Closed walks for free fermions on an infinite chain of period three

Each site has one fermion mode, and the number of particles is free. H is the sum of h over all shifts of the site numbers by multiples of 3. Enclose the ground-state energy per cell, e₀, for
  (a) h = (−c₁†c₂ + c₂†c₃ − c₃†c₄ + h.c.) + 2c₁†c₁ + 2c₂†c₂ + 2c₃†c₃
  (b) h = (c₁†c₂ − c₂†c₃ − c₃†c₄ + h.c.)
  (c) h = (−3c₁†c₂ − 2c₂†c₃ − 2c₃†c₄ + h.c.)
  (d) h = (−c₁†c₂ − c₂†c₃ + c₃†c₄ + h.c.) + c₁†c₁ + c₂†c₂ + 2c₃†c₃

Bounds, including intermediate ones, are rounded outwards (lower ones down, upper ones up). Percentages come from the rounded numbers as printed.

(a) Let T be the one-particle matrix, with traces per cell. Filling its negative levels gives e₀ = (tr T − S)/2, with S = tr |T|. S is bounded through the traces of powers of T, which are sums over closed walks. Here tr T = 6. Applied to each site's unit vector, T, T² and T³ give the nonzero amplitudes (with × marking repeats)
  site 1: {−1 ×2, 2}, {−4 ×2, −1 ×2, 6}, {−15 ×2, −6 ×2, 1 ×2, 20}
  site 2 (and 3, in another order): {−1, 1, 2}, {−4, −1, 1, 4, 6}, {−15, −6, 1 ×2, 6, 15, 20}
Their squared norms add up to tr T² = 6 + 2·6 = 18, tr T⁴ = 70 + 2·70 = 210 and tr T⁶ = 924 + 2·924 = 2772. By Hölder's inequality, √((tr T²)³/tr T⁴) ≤ S ≤ √(n tr T²) for n sites. That is √(18³/210) ≤ S ≤ √(3·18), or 5.2698 ≤ S ≤ 7.3485.

By the rows' sums of absolute values, every level has a size x between 0 and 4. Sum over the levels a polynomial that is nonnegative there, and whose only odd power is x:
  (2x − 3)²(4 − x)(x + 7) = −4x⁴ + 139x² − 363x + 252, so S ≤ (−4·210 + 139·18 + 252·3)/363 = 806/121 ≤ 6.6612
  (x² − 5x + 5)²(x² + 10x + 30) = x⁶ − 35x⁴ + 575x² − 1250x + 750, so S ≤ (2772 − 35·210 + 575·18 + 750·3)/1250 = 6.4176
  x(x − 3)²(4 − x)(5x² + 50x + 147) = −5x⁶ + 188x⁴ − 3051x² + 5292x, so S ≥ (5·2772 − 188·210 + 3051·18)/5292 = 4883/882 ≥ 5.5362
Finally, e₀ = (6 − S)/2.

Hence −0.2088 ≤ e₀ ≤ 0.2319, a gap of 16% of the upper bound's depth below the spectrum's mean (at 3). A grid of wavevectors gives 0.000 (uncertified).

(b) Here tr T = 0. Applied to each site's unit vector, T, T² and T³ give the nonzero amplitudes
  site 1 (and 2): {−1, 1}, {−1, 1, 2}, {−3, 1 ×2, 3}
  site 3: {−1 ×2}, {−1 ×2, 2}, {−3 ×2, 1 ×2}
So tr T² = 2·2 + 2 = 6, tr T⁴ = 2·6 + 6 = 18 and tr T⁶ = 2·20 + 20 = 60. By Hölder's inequality, √(6³/18) ≤ S ≤ √(3·6), or 3.4641 ≤ S ≤ 4.2427.

Now x ≤ 2:
  (x − 1)²(2 − x)(x + 4) = −x⁴ + 11x² − 18x + 8, so S ≤ (−18 + 11·6 + 8·3)/18 = 4
  (x² − 3x + 2)²(x² + 6x + 11) = x⁶ − 12x⁴ + 75x² − 108x + 44, so S ≤ (60 − 12·18 + 75·6 + 44·3)/108 = 71/18 ≤ 3.9445
  x(2x − 3)²(2 − x)(20x² + 100x + 147) = −80x⁶ + 752x⁴ − 3051x² + 2646x, so S ≥ (80·60 − 752·18 + 3051·6)/2646 = 1595/441 ≥ 3.6167
Finally, e₀ = −S/2.

Hence −1.9723 ≤ e₀ ≤ −1.8083, a gap of 9.1% of the upper bound's depth below the spectrum's mean (at 0). A grid of wavevectors gives −1.910.

(c) Here tr T = 0. Applied to each site's unit vector, T, T² and T³ give the nonzero amplitudes
  site 1 (and 2): {−3, −2}, {4, 6, 13}, {−51, −34, −12 ×2}
  site 3: {−2 ×2}, {6 ×2, 8}, {−34 ×2, −12 ×2}
So tr T² = 2·13 + 8 = 34, tr T⁴ = 2·221 + 136 = 578 and tr T⁶ = 2·4045 + 2600 = 10690. By Hölder's inequality, √(34³/578) ≤ S ≤ √(3·34), or 8.2462 ≤ S ≤ 10.0996.

Now x ≤ 5:
  (2x − 5)²(5 − x)(x + 10) = −4x⁴ + 275x² − 1125x + 1250, so S ≤ (−4·578 + 275·34 + 1250·3)/1125 = 3596/375 ≤ 9.5894
  (x² − 6x + 7)²(x² + 12x + 43) = x⁶ − 51x⁴ + 1191x² − 3024x + 2107, so S ≤ (10690 − 51·578 + 1191·34 + 2107·3)/3024 ≤ 9.2682
  x(x − 4)²(5 − x)(13x² + 169x + 648) = −13x⁶ + 821x⁴ − 22768x² + 51840x, so S ≥ (13·10690 − 821·578 + 22768·34)/51840 ≥ 8.4595
Finally, e₀ = −S/2.

Hence −4.6341 ≤ e₀ ≤ −4.2297, a gap of 9.6% of the upper bound's depth below the spectrum's mean (at 0). A grid of wavevectors gives −4.506.

(d) Here tr T = 4. Applied to each site's unit vector, T, T² and T³ give the nonzero amplitudes
  site 1: {−1, 1 ×2}, {−2, −1, 1, 3 ×2}, {−6, −4, 1 ×2, 4, 8, 10}
  site 2: {−1 ×2, 1}, {−3, −2, −1 ×2, 3}, {−10, −6, −4 ×2, 1 ×2, 8}
  site 3: {−1, 1, 2}, {−3, −1, 1, 3, 6}, {−10, −4, 1 ×2, 4, 10, 18}
So tr T² = 3 + 3 + 6 = 12, tr T⁴ = 24 + 24 + 56 = 104 and tr T⁶ = 234 + 234 + 558 = 1026. By Hölder's inequality, √(12³/104) ≤ S ≤ √(3·12), or 4.0761 ≤ S ≤ 6.

Now x ≤ 4:
  (2x − 3)²(4 − x)(x + 7) = −4x⁴ + 139x² − 363x + 252, so S ≤ (−4·104 + 139·12 + 252·3)/363 = 2008/363 ≤ 5.5317
  (x² − 4x + 3)²(x² + 8x + 19) = x⁶ − 23x⁴ + 235x² − 384x + 171, so S ≤ (1026 − 23·104 + 235·12 + 171·3)/384 = 1967/384 ≤ 5.1224
  x(2x − 5)²(4 − x)(36x² + 324x + 845) = −144x⁶ + 4504x⁴ − 56325x² + 84500x, so S ≥ (144·1026 − 4504·104 + 56325·12)/84500 ≥ 4.2038
Finally, e₀ = (4 − S)/2.

Hence −0.5612 ≤ e₀ ≤ −0.1019, a gap of 22% of the upper bound's depth below the spectrum's mean (at 2). A grid of wavevectors gives −0.430.